Delsarte–Yudin bounds for 23 particles on the sphere S⁶ with the soft-core repulsion 1/(1 + (r/1.2)⁶)

N = 23 classical particles lie on the unit sphere in ℝ⁷, and r is the chord between two. The energy E sums 1/(1 + (r/1.2)⁶) over all 253 pairs, and E₀ is its minimum. Particles may coincide.

Bounds are rounded outwards (lower ones down, upper ones up). Gaps and the slack on the trial come from the printed bounds, and shares of the slack are rounded so that they add up.

Write 1/(1 + (r/1.2)⁶) as f(t), with t = x·y = 1 − r²/2. The zonal polynomials of S⁶ are P₁ = t, P₂ = (7t² − 1)/6, P₃ = (3t³ − t)/2, P₄ = (33t⁴ − 18t² + 1)/16, P₅ = (143t⁵ − 110t³ + 15t)/48, … By the addition theorem, each structure factor S_k = 1 + (2/23) Σ_pairs P_k(t) is a sum of squares. For h = Σ c_k P_k,
E = 264.5 c₀ − 11.5 h(1) + Σ_pairs (f − h) + 11.5 Σ_(k≥1) c_k S_k,
so E₀ ≥ 264.5 c₀ − 11.5 h(1) if h ≤ f and c₁, c₂, … ≥ 0. Numerically f = 0.351 + 0.623 P₁ + 0.381 P₂ − 0.0699 P₃ − 0.264 P₄ − 0.151 P₅ + 0.0233 P₆ + … The negative P₃ term rules out h = f.

Linear programs find h, and interval arithmetic proves h ≤ f. The dual optimum (uncertified) gives a particle w partners at each contact point t, and its first negative S_k shows the least degree worth trying next.
degree | t (w) with w ≥ 0.01 | f(t) | lower bound | next S_k ≤ −0.002 (k ≤ 14) | seconds
1 | −0.045 (22) | 0.246 | 62.29 | S₂ = −2.6 | 0.06
2 | −0.143 (20.1), 1 (1.9) | 0.2, 1 | 67.856 | – | 0.07

The best of 300 descents puts the particles on 8 sites, to within r = 0.02: 7 sites holding 3 and 1 site holding 2. Pairs of sites lie at t = −0.153 (×21), −0.107 (×7). Its S_k start 0.0025, 0.065, 4.3, 3.7, 2.1, 2.7. Its verified energy gives 67.856 ≤ E₀ ≤ 68.049. Random positions average 88.91, so the correlation energy (the amount that the upper bound saves) is 20.86. Relative to the correlation energy, the gap is 28% at degree 1 and 0.93% at 2.

A short certificate is exactly
h = 0.30001 + 0.49 P₁ + 0.2099 P₂,
with h ≤ f proved on 14 subintervals. It has h(1) = 0.99991 against f(1) = 1, so E₀ ≥ 67.853. Its slack on the trial is 0.196. From unrounded values, the S_k supply 87.5% of that, including S₁ (7.3%) and S₂ (80.2%). The table shares out the rest, assigning the trial's pairs to the nearest local minimum of f − h.
t | P₁, P₂ | f | h | pairs | share of slack
−1 | −1, 1 | 0.04458 | 0.01991 | 0 | 0%
−0.143 | −0.143, −0.143 | 0.19997 | 0.19996 | 231 | 11.5%
1 | 1, 1 | 1.00000 | 0.99991 | 22 | 1.0%

The same h gives E₀ ≥ 0.150005N² − 0.499955N for every N.
N | lower | trial's sites × occupancy | upper
21 | 55.653 | 5×3 + 3×2 | 56.087
22 | 61.603 | 6×3 + 2×2 | 61.943
23 | 67.853 | 7×3 + 1×2 | 68.049
24 | 74.40396 | 8×3 | 74.40758
25 | 81.25 | 7×3 + 1×2 + 2×1 | 82.37

Must particles come close? If all pairs have r ≥ r₀, h ≤ f is only needed there, and degree 14 gives E ≥ 67.883 for r₀ = 0.05, E ≥ 67.963 for r₀ = 0.1 and E ≥ 68.292 for r₀ = 0.2. The last exceeds the upper bound, so every ground state has a pair with r < 0.2.